Lehmann's bounds on two ¹Σ⁺ levels of BHeH⁶⁺ (line, R = 1 bohr)

Two electrons move in the continuum around fixed nuclei: B, He and H lie on a line in that order, with spacing R, where R = 1. In atomic units Ĥ = h₁ + h₂ + 1/r₁₂, with h = −∇²/2 − 5/r_B − 2/r_He − 1/r_H. Energies omit the nuclear repulsion, 2/1 + 10/1 + 5/2 = 14.5. The point group is C∞v, of whose rotations about the z axis only multiples of 45° are used to sort the states. In the sector ¹Σ⁺ (totally symmetric), the levels are E₀ ≤ E₁ ≤ …, with each multiplet counted once. Enclose the lowest few together.

Energy bounds are rounded outwards (lower ones and ρ down, upper ones up), and certified gaps are rounded up. The height above E₀ and its percentage come from the printed bounds.

The states of h below −2.33 are counted by the eigenvalues above 1 of its Birman–Schwinger kernel. Expanding that in 1518 Sturmians, with a bound on the rest, shows that eigenvalue number 16 is at most 0.965, so there are only 15: 7×σ + 3×π + δ. Gaussian orbitals |i⟩ approximate those, and 4×σ + 2×π more allow for correlation. Bounds on their residuals prove h ≥ Σ eᵢ|i⟩⟨i| − 2.33(1 − P), where P projects on all 23. These are the main ones used below, with their radius about the centre of charge, their mean inverse distance from each kind of centre (which shows where they sit) and their e:

orbital | √⟨r²⟩ | ⟨1/r_B⟩ | ⟨1/r_He⟩ | ⟨1/r_H⟩ | e
1σ | 0.595 | 4.98 | 1.02 | 0.51 | −15.027
2σ | 0.760 | 1.24 | 2.39 | 0.90 | −7.519
3σ | 1.39 | 1.32 | 0.67 | 0.43 | −4.774
4σ | 1.4 | 0.96 | 1.10 | 1.34 | −4.327
5σ | 1.7 | 0.74 | 1.03 | 0.64 | −3.432
6σ | 2.6 | 0.64 | 0.46 | 0.38 | −2.438
7σ | 2.2 | 0.69 | 0.67 | 0.79 | −2.416

Without repulsion a configuration has its bare energy, the sum of its e. A state with an electron outside P is only known to lie above −15.027 − 2.33 = −17.357, a ceiling on every bound from these orbitals. Bazley's projection restores part of the repulsion: by Cauchy–Schwarz, 1/r₁₂ is at least the operator that is (Q r₁₂ Q)⁻¹ on a set Q of configurations and 0 elsewhere, so that replacement lowers every level.

Alone in Q, a configuration is lifted by 1/⟨r₁₂⟩, which is less than its true ⟨1/r₁₂⟩, while the others stay at their bare energies. The lowest few are:

sector | configuration | bare | ⟨r₁₂⟩ | bare + 1/⟨r₁₂⟩ | ⟨1/r₁₂⟩
¹Σ⁺ | (1σ)² | −15.027 − 15.027 = −30.054 | 0.4404 | −27.78 | 3.11
¹Σ⁺ | 1σ 2σ | −15.027 − 7.519 = −22.546 | 1.034 | −21.58 | 1.26
¹Σ⁺ | 1σ 3σ | −15.027 − 4.774 = −19.801 | 1.096 | −18.89 | 1.28
¹Σ⁺ | 1σ 4σ | −15.027 − 4.327 = −19.354 | 1.568 | −18.72 | 0.942
¹Σ⁺ | 1σ 5σ | −15.027 − 3.432 = −18.459 | 1.704 | −17.87 | 0.739
¹Σ⁺ | 1σ 6σ | −15.027 − 2.438 = −17.465 | 2.234 | −17.02 | 0.644
¹Σ⁺ | 1σ 7σ | −15.027 − 2.416 = −17.443 | 2.279 | −17.00 | 0.661

That projection supplies a ρ ≤ Eₙ. Take the lowest n Ritz functions ψ of K correlated Gaussians, with upper bounds λ and residuals r = (Ĥ − λ)ψ. If their matrix of (Ĥ − x)(Ĥ − ρ) has k negative eigenvalues, then at least k levels lie between x and ρ, so Eₙ₋ₖ > x. That is Lehmann's bound. Even with half its kinetic energy, h is certified to stay above −30. So with T the electrons' kinetic energy and any s > 0, Ĥ + c ≥ (T + s)/2 for c = 60 + s/2. Dividing the product by Ĥ + c gives a weighted bound, in which (ρ + c)μ takes the place of ‖r‖² when x is near λ, for a certified μ ≥ 2⟨r|(T + s)⁻¹|r⟩. For comparison, "one by one" estimates the gap from applying that to single functions from the top down, each taking as its ρ the better of the result for the level above and Bazley's bound on it.

¹Σ⁺ has 11·12/2 (σ⊗σ) + 5·6/2 (π⊗π) + 1·2/2 (δ⊗δ) = 82 configurations. With Q made from the lowest orbitals:

orbitals | size of Q | E₀ ≥ | E₁ ≥ | E₂ ≥
1 | 1 | −27.784 | −22.546 | −19.801
2 | 3 | −27.749 | −21.550 | −19.801
4 | 4 | −27.743 | −21.549 | −19.801
5 | 7 | −27.705 | −21.542 | −19.354
7 | 16 | −27.682 | −21.496 | −18.843
15 | 35 | −27.660 | −21.480 | −18.805
19 | 56 | −27.634 | −21.462 | −18.795
23 | 82 | −27.386 | −21.400 | −18.700

Take n = 2, ρ = −18.7, s = 20 and c = 70. In brackets is each Ritz value's gap to its weighted lower bound, with both rounded outwards:

K | λ₀ | λ₁ | seconds
8 | −26.968 (1.687) | −21.119 (5.898) | 0.4
16 | −27.068 (0.410) | −21.305 (1.521) | 0.9
32 | −27.093 (0.060) | −21.339 (0.375) | 1.9
64 | −27.0975 (0.0062) | −21.348 (0.042) | 5.3
128 | −27.09786 (0.00051) | −21.3494 (0.0036) | 13
256 | −27.097892 (0.000072) | −21.34956 (0.00042) | 47

At K = 256, the certified gaps compare with the estimates from the matrix's diagonal alone:

level | ‖r‖²/(ρ − λ) | unweighted gap | μ(ρ + c)/(ρ − λ) | weighted gap | one by one
E₀ | 3.22/8.397892 ≈ 0.38 | 0.39 | 1.15×10⁻⁵·51.3/8.397892 ≈ 7.0×10⁻⁵ | 0.000072 | 9.7×10⁻⁵
E₁ | 3.41/2.64956 ≈ 1.3 | 1.3 | 2.15×10⁻⁵·51.3/2.64956 ≈ 0.00042 | 0.00042 | 0.00042

level | leading configurations (uncertified) | best enclosure | height above E₀
E₀ | (1σ)² 98% | [−27.097964, −27.097892] | —
E₁ | 1σ 2σ 97% | [−21.34998, −21.34956] | [5.747912, 5.748404] (±0.0043%)